Effective mass along ∇x from the ground state's density, in a square lattice with plane group p4mm

In the infinite continuum, H = −∇² + (∇²√ρ)/√ρ has ground state √ρ, where

ρ = 1 + 0.6 C₁ − 0.25 C₂
C₁ = cos x cos y
C₂ = cos 3x + cos 3y

For small k along ∇x the lowest band is φ|k|². Bound φ = m/m*, which is also a mean-field condensate's superfluid fraction at this density.

Bounds are rounded outwards (lower ones down, upper ones up). Percentages come from the printed numbers.

For periodic u, the state √ρ exp(iκ(x + u)) has energy κ²J, where J = ⟨ρ|∇(x + u)|²⟩ is a mean over the cell. The best u is exact to order κ², so φ = min J. Subdivision and a term-by-term estimate prove 0.14 ≤ ρ ≤ 2.1, so φ ≥ 0.14. By Cauchy–Schwarz, any conserved current also gives a lower bound. A uniform one gives φ ≥ 1/⟨1/ρ⟩ ≥ 0.78, and straight streamlines (Leggett) the mean of each line's harmonic mean, φ ≥ 0.84. At fixed x, ρ averages to 1 − 0.25 cos 3x, so the best u(x) gives the harmonic mean of that, φ ≤ 0.969.

Any u has a residual r = ∇·ρ∇(x + u), and correcting it would lower J by exactly ⟨r (−∇·ρ∇)⁻¹ r⟩. Replacing ρ there by its extremes puts the minimum between J − R/0.14 and J − R/2.1, where R = ⟨r (−∇²)⁻¹ r⟩. These ten waves are needed, with −∇²f = tf:

wave | t | mean square
f₁ = sin x cos y | 2 | 1/4
f₂ = sin 3x | 9 | 1/2
f₃ = sin 2x | 4 | 1/2
f₄ = sin 2x cos y | 5 | 1/4
f₅ = sin x cos 2y | 5 | 1/4
f₆ = sin 2x cos 2y | 8 | 1/4
f₇ = sin 4x cos y | 17 | 1/4
f₈ = sin x cos 4y | 17 | 1/4
f₉ = sin 3x cos 3y | 18 | 1/4
f₁₀ = sin 6x | 36 | 1/2

∇x·∇C₁ = −f₁ and ∇x·∇C₂ = −3 f₂. So u = 0 has r = −0.6 f₁ + 0.75 f₂ and R = 0.6²×(1/4)/2 + 0.75²×(1/2)/9 ≈ 0.07625, giving 0.455 ≤ φ ≤ 0.964, which gains nothing from below. Next vary u in f₁ and f₂.

−∇·(C₁∇f₁) = (1/2) f₃ + f₆
−∇·(C₂∇f₁) = (1/2) f₄ − (1/2) f₅ + (5/2) f₇ + (5/2) f₈
−∇·(C₁∇f₂) = 3 f₄ + 6 f₇
−∇·(C₂∇f₂) = 9 f₉ + 9 f₁₀

With coefficients c₁ and c₂, J = 1 + 0.3 c₁ − 0.75 c₂ + 0.5 c₁² + 4.5 c₂². Near its minimum, u = −0.3 f₁ + 0.08 f₂ has J ≈ 0.9238 and
r = 0.03 f₂ + 0.09 f₃ − 0.1815 f₄ + 0.0375 f₅ + 0.18 f₆ − 0.4755 f₇ − 0.1875 f₈ + 0.18 f₉ + 0.18 f₁₀.
Then R ≈ 0.00853 (its largest parts being 39% from f₇, 19% from f₄ and 12% from f₆), so 0.862 ≤ φ ≤ 0.920. The best u has the symmetry of ∇x·∇ρ, and all such waves up to a cutoff give:

symmetrized waves in u | J ≤ | φ ≥ | φ ≤ | width/(1 − φ) | time
7 with t ≤ 9 | 0.920 | 0.879 | 0.917 | 43% | 0.8 ms
17 with t ≤ 20 | 0.914 | 0.902 | 0.914 | 14% | 5 ms
40 with t ≤ 50 | 0.9116 | 0.9102 | 0.9115 | 1.5% | 1 ms
89 with t ≤ 113 | 0.91124 | 0.91110 | 0.91123 | 0.15% | 1 ms
198 with t ≤ 250 | 0.9111952 | 0.9111922 | 0.9111950 | 0.0032% | 7 ms
423 with t ≤ 538 | 0.91119427 | 0.91119424 | 0.91119427 | 3.4×10⁻⁵% | 17 ms

So 1.09746080 ≤ m*/m ≤ 1.09746085. Second order in ρ − 1 gives 1 − 0.07625, which is provably too high, by about 14% of 1 − φ.

Changing the modulation gives:

ρ | second order | certified φ
1 + 0.3 C₁ − 0.125 C₂ | 0.9809 | [0.9803, 0.9804]
1 − 0.25 C₂ | 0.9688 | [0.9676, 0.9677]
1 + 0.6 C₁ | 0.9550 | [0.9526, 0.9527]